Free energy of the Ising antiferromagnet in a field on a two-dimensional net with coordination 3, 4 and 5

The infinite net has sites A, B, C and D in each cell (x,y). The bonds are A–B, A–B(1,0), A–C, A–D(0,−1), B–C, B–C(−1,0), C–D, C–D(1,0) and their translates, where a bare letter means cell 0. Each site has a spin + or −, and δᵢⱼ is 1 for equal spins and 0 otherwise, while uᵢ is 1 for + and 0 for −. The Boltzmann weight has a factor (2/5)^δᵢⱼ for each bond and (5/2)^uᵢ for each site. Up to a shift of the energy's zero, that is H = −ΣJσᵢσⱼ − hΣσᵢ with βJ = −0.458 and βh = 0.458. Z sums these weights on a box of N sites with free boundaries. Bound p = lim (ln Z)/N, which is −βf per site.

Bounds are rounded outwards (lower ones down, upper ones up). Gaps and percentages come from the printed numbers.

Give the states +, − independent probabilities (3/10, 7/10) on A; (19/20, 1/20) on B; (1/8, 7/8) on C; (13/14, 1/14) on D. By Gibbs–Bogoliubov, p is at least any state's entropy plus its mean log weight, here 0.3609 + 0.5752 ln(2/5) + 0.5759 ln(5/2), so p ≥ 0.3615.

Order the sites by y, then x, then letter, and write the weight as a product of one factor W per site, which depends on that site and on a few earlier ones, its shield. Summing over the last site turns its W into a number R(shield), and so on backwards, so each site multiplies Z by between min R and max R. Moving a positive factor from some sites in one W to their translates in another leaves p unchanged, and can make R more even. Each site is numbered 0, and its shield 1, 2, … is the first k of its list, but always includes those before the semicolon, with which it interacts.
A: D(0,−1); C(−1,0), A(−1,0), D(1,−1), D(2,−1), D(−1,0), D(3,−1), D(4,−1), D(−2,0)
B: A, C(−1,0), A(−1,0); D(1,−1), D(2,−1), D(−1,0), D(3,−1), D(−2,0), D(4,−1)
C: B, A; C(−1,0), D(1,−1), D(2,−1), D(−1,0), D(3,−1), D(−2,0), D(4,−1)
D: C, C(−1,0); D(−1,0), D(−2,0), D(1,−1), D(−3,0), A, D(2,−1), D(−4,0)

With nothing moved, only the sites that interact with site 0 matter.
A: W = (2/5)^(−u₀ + δ₀₁), so R(+) = 2, R(−) = 5/2 + 2/5 = 29/10.
B: W = (2/5)^(−u₀ + δ₀₁ + δ₀₂ + δ₀₃), so R(++−) = R(+−+) = R(−++) = 2×2/5 = 4/5, R(−−−) = 5/2 + 8/125 = 641/250, and otherwise R = 29/25.
C: W = (2/5)^(−u₀ + δ₀₁ + δ₀₂), so R(++) = R(+−) = R(−+) = 2/5 + 1 = 7/5, R(−−) = 5/2 + 4/25 = 133/50.
D: W = (2/5)^(−u₀ + δ₀₁ + δ₀₂), so R(++) = R(+−) = R(−+) = 2/5 + 1 = 7/5, R(−−) = 5/2 + 4/25 = 133/50.
Hence 2 × 4/5 × 7/5 × 7/5 ≤ e^(4p) ≤ 29/10 × 641/250 × 133/50 × 133/50, and 0.285 ≤ p ≤ 0.991.

At k = 1, move factors from 2,3 of B to 0,2 of C; 1,2 of C to 0,1 of B; 1 of A to 0 of D; 1 of B to 0 of A; 3 of B to 0 of A; 2 of B to 0 of C; 1 of D to 0 of C and 2 of D to 0 of C.
A: W = (2/5)^(−u₀ + δ₀₁) · (9/7)^u₁ · (6/7)^u₀ · (11/13)^u₀, so R(+) = 594/637 + 9/7 = 1413/637, R(−) = 165/91 + 2/5 = 1007/455.
B: W = (2/5)^(−u₀ + δ₀₁ + δ₀₂ + δ₀₃) · (3/4)^δ₂₃ · (9/7)^δ₀₁ · (7/6)^u₁ · (13/11)^u₃ · (11/7)^u₂, so R(+++) = 0.334 + 1.625 = 1.959, R(++−) = 1.676, R(+−+) = 0.709 + 0.552 = 1.261, R(+−−) = 1.265, R(−++) = 1.273, R(−+−) = 1.895, R(−−+) = 1.425, R(−−−) = 1.937.
C: W = (2/5)^(−u₀ + δ₀₁ + δ₀₂) · (4/3)^δ₀₂ · (7/9)^δ₁₂ · (7/11)^u₀ · (11/14)^(2u₀), so R(++) = 0.16296 + 0.77778 ≈ 0.9407, R(+−) = 0.3929 + 0.5333 = 0.9262, R(−+) = 0.5238 + 0.4000 = 0.9238, R(−−) = 0.7639 + 0.1659 = 0.9298.
D: W = (2/5)^(−u₀ + δ₀₁ + δ₀₂) · (7/9)^u₀ · (14/11)^(u₁ + u₂), so R(++) = 0.504 + 1.620 = 2.124, R(+−) = R(−+) = 0.990 + 0.509 = 1.499, R(−−) = 1.944 + 0.160 = 2.104.
Hence, rounding outwards, 1007/455 × 1.260 × 0.9238 × 1.498 ≤ e^(4p) ≤ 1413/637 × 1.960 × 0.9408 × 2.124, and 0.337 ≤ p ≤ 0.541.

Next, arbitrary moved factors are optimized for each side separately, the lower one by a local search. The upper bound is then the Markov entropy decomposition, which replaces the entropy per site by that of a site given its shield. Gaps are relative to Δ = p − 0.2350, the gain over uniformly random states, which is 0.208 at the midpoint of the best bounds.
k | shield states | p ≥ | p ≤ | gap/Δ | time
1 | 18 | 0.399 | 0.501 | 49% | 0.2 s
2 | 20 | 0.403 | 0.501 | 47% | 0.2 s
3 | 32 | 0.433 | 0.453 | 9.6% | 0.2 s
4 | 64 | 0.4397 | 0.4469 | 3.5% | 0.3 s
5 | 128 | 0.4412 | 0.4450 | 1.8% | 0.3 s
6 | 256 | 0.4417 | 0.4441 | 1.2% | 0.6 s
7 | 512 | 0.44238 | 0.44338 | 0.48% | 1 s
8 | 1,024 | 0.44254 | 0.44322 | 0.33% | 4 s
9 | 2,048 | 0.44270 | 0.44302 | 0.15% | 13 s

The Bethe approximation, 0.4683, lies 12% of Δ above the best upper bound. At k = 7, the upper bound is 0.991 with nothing moved, 0.6489 with one-site factors, 0.44964 with pairs, 0.44359 with triples, 0.44339 with four-site factors and 0.44338 with all.

The local distribution that attains the k = 9 upper bound has, uncertified, ⟨δᵢⱼ⟩ = 0.331 and ⟨uᵢ⟩ = 0.569, against 0.288 and 0.576 in the product state. With the weight (5/2)^(uᵢ) changed to w^(uᵢ), the bounds on p are these.
w | product state ≥ | k = 7 ≥ | k = 7 ≤
4/3 | 0.011 | 0.0992 | 0.1009
5/3 | 0.132 | 0.2176 | 0.2191
2 | 0.234 | 0.3172 | 0.3185
5/2 | 0.361 | 0.44238 | 0.44338
3 | 0.468 | 0.54741 | 0.54822
4 | 0.640 | 0.71811 | 0.71866
6 | 0.894 | 0.96903 | 0.96932